Counting the levels of a hybrid string potential for charmonium

In the continuum in three dimensions, H = −0.625∇² + V(r), in GeV and GeV⁻¹, for two quarks of mass 1.6, with V(r) = √(1.25 + 0.04r²) + 0.05/r. For E = 3, 2.6 and 2.1, limit the number N(ℓ) of levels below E with angular momentum ℓ, and the total Σ(2ℓ + 1)N(ℓ).

Limits and their constants are rounded outwards to the digits shown (lower ones down, upper ones up), before being turned into whole counts. The tables' limits and the percentages come from the printed numbers.

In t = ln r, N(ℓ) counts the levels of −d²/dt² − q below −λ², where λ = ℓ + ½ and q = r²(E − V)/0.625. At E = 3, q = −0.08r(1 − 60r + 2r√(125 + 4r²)), which peaks at r ≈ 9.4 and vanishes at 0.0266 and 13.9. As q ≤ 114.15 ≤ 11.5², only ℓ ≤ 10 can count (Hardy). Each nodal interval needs its own share of ∫q₊^p dt, where q₊ = max(q, 0) (Bargmann for p = 1, otherwise Glaser–Martin–Grosse–Thirring):
∫q₊ dt ≈ 122.522, times 1/2, gives N ≤ 61.27/λ
∫q₊² dt ≈ 9448.9, times 3/16, gives N ≤ 1772/λ³
∫q₊⁴ dt ≈ 8.5084×10⁷, times 945/8192, gives N ≤ 9815000/λ⁷
Solvable wells in t, with y ∝ r^b, give both limits. Morse's c + A(2y − y²) has ⌈(√A − √(λ² − c))/|b| − ½⌉ levels. Pöschl and Teller's c + Ay/(1 + y)² has ⌈(√(A + b²/4) − 2√(λ² − c))/b − ½⌉ levels. A negative count means none. Interval arithmetic proves:
(a) Aimed at ℓ = 0, y = (r/9.4)² allows q ≥ −0.01 + 110(2y − y²), so N ≥ ⌈4.744 − √(λ² + 0.01)/2⌉.
(b) Aimed at ℓ = 7, y = (r/8.7)⁴ allows q ≤ 27.74 + 372y/(1 + y)², so N ≤ ⌈4.348 − √(λ² − 27.74)/2⌉ for λ² > 27.74.
(c) Aimed at ℓ = 0, y = (r/8.9)^(3/2) allows q ≤ 120(2y − y²), so N ≤ ⌈6.803 − 2λ/3⌉.
The table has the three integral limits that depend on λ, which are to be rounded down, and the lettered ones, which are to be rounded up. Then come the range that all the limits prove, and the true N from a validated node count.
ℓ | p=1 | p=2 | p=4 | (a) | (b) | (c) | proved | N
0 | 122.6 | 14200 | 1260000000 | 4.48 | none | 6.47 | 5–7 | 5
1 | 40.9 | 526 | 575000 | 3.99 | none | 5.81 | 4–6 | 5
2 | 24.6 | 114 | 16100 | 3.49 | none | 5.14 | 4–6 | 4
3 | 17.6 | 41.4 | 1530 | 2.99 | none | 4.47 | 3–5 | 4
4 | 13.7 | 19.5 | 263 | 2.49 | none | 3.81 | 3–4 | 3
5 | 11.2 | 10.7 | 64.5 | 1.99 | 3.56 | 3.14 | 2–4 | 3
6 | 9.43 | 6.46 | 20.1 | 1.49 | 2.45 | 2.47 | 2–3 | 2
7 | 8.17 | 4.21 | 7.36 | 0.99 | 1.68 | 1.81 | 1–2 | 2
8 | 7.21 | 2.89 | 3.07 | 0.49 | 1.02 | 1.14 | 1–2 | 1
9 | 6.45 | 2.07 | 1.41 | −0.01 | 0.40 | 0.47 | 0–1 | 1
10 | 5.84 | 1.54 | 0.70 | −0.51 | −0.19 | −0.19 | 0 | 0
The total, 220, is bracketed by 5 + 12 + 20 + 21 + 27 + 22 + 26 + 15 + 17 = 165 and 7 + 18 + 30 + 35 + 36 + 44 + 39 + 30 + 34 + 19 = 292. For ℓ ≤ 10, Bargmann alone allows 1294, and all the integrals 899. Numerically, as λ rises from ½, N drops at λ ≈ 2.25, 4.19, 6.08, 7.95 and 9.78. These have Σλ ≈ 30.25 and Σλ³ ≈ 1748, which are 49% and 99% of their Lieb–Thirring limits, 61.27 and 1772.

At E = 2.6, q = −0.08r(1 − 52r + 2r√(125 + 4r²)), which peaks at r ≈ 8.0 and vanishes at 0.0337 and 11.7. As q ≤ 65.73 ≤ 8.5², only ℓ ≤ 7 can count. The integrals are about 69.871, 3101.0 and 9256000, so N ≤ 34.94/λ, 581.5/λ³ and 1068000/λ⁷.
(a) Aimed at ℓ = 0, y = (r/8)² allows q ≥ −0.01 + 65(2y − y²), so N ≥ ⌈3.531 − √(λ² + 0.01)/2⌉.
(b) Aimed at ℓ = 0, y = (r/8)^(3/2) allows q ≤ 67(2y − y²), so N ≤ ⌈4.957 − 2λ/3⌉.
ℓ | p=1 | p=2 | p=4 | (a) | (b) | proved | N
0 | 69.9 | 4660 | 137000000 | 3.27 | 4.63 | 4–5 | 4
1 | 23.3 | 173 | 62600 | 2.77 | 3.96 | 3–4 | 3
2 | 13.98 | 37.3 | 1750 | 2.28 | 3.30 | 3–4 | 3
3 | 9.99 | 13.6 | 166 | 1.78 | 2.63 | 2–3 | 2
4 | 7.77 | 6.39 | 28.6 | 1.28 | 1.96 | 2 | 2
5 | 6.36 | 3.50 | 7.02 | 0.78 | 1.30 | 1–2 | 1
6 | 5.38 | 2.12 | 2.18 | 0.28 | 0.63 | 1 | 1
7 | 4.66 | 1.38 | 0.81 | −0.22 | −0.04 | 0 | 0
The total, 84, is bracketed by 4 + 9 + 15 + 14 + 18 + 11 + 13 = 84 and 5 + 12 + 20 + 21 + 18 + 22 + 13 = 111.

At E = 2.1, q = −0.08r(1 − 42r + 2r√(125 + 4r²)), which peaks at r ≈ 6.1 and vanishes at 0.0509 and 8.85. As q ≤ 26.02 ≤ 5.5², only ℓ ≤ 4 can count. The integrals are about 27.166, 476.85 and 222860, so N ≤ 13.59/λ, 89.41/λ³ and 25710/λ⁷.
(a) Aimed at ℓ = 0, y = (r/6.1)² allows q ≥ −0.01 + 26(2y − y²), so N ≥ ⌈2.049 − √(λ² + 0.01)/2⌉.
(b) Aimed at ℓ = 0, y = (r/6.1)^(3/2) allows q ≤ 0.03 + 26(2y − y²), so N ≤ ⌈2.900 − 2√(λ² − 0.03)/3⌉.
ℓ | p=1 | p=2 | p=4 | (a) | (b) | proved | N
0 | 27.2 | 716 | 3300000 | 1.79 | 2.59 | 2–3 | 2
1 | 9.06 | 26.5 | 1510 | 1.29 | 1.91 | 2 | 2
2 | 5.44 | 5.73 | 42.2 | 0.79 | 1.24 | 1–2 | 1
3 | 3.89 | 2.09 | 3.997 | 0.29 | 0.57 | 1 | 1
4 | 3.02 | 0.99 | 0.69 | −0.21 | −0.09 | 0 | 0
The total, 20, is bracketed by 2 + 6 + 5 + 7 = 20 and 3 + 6 + 10 + 7 = 26.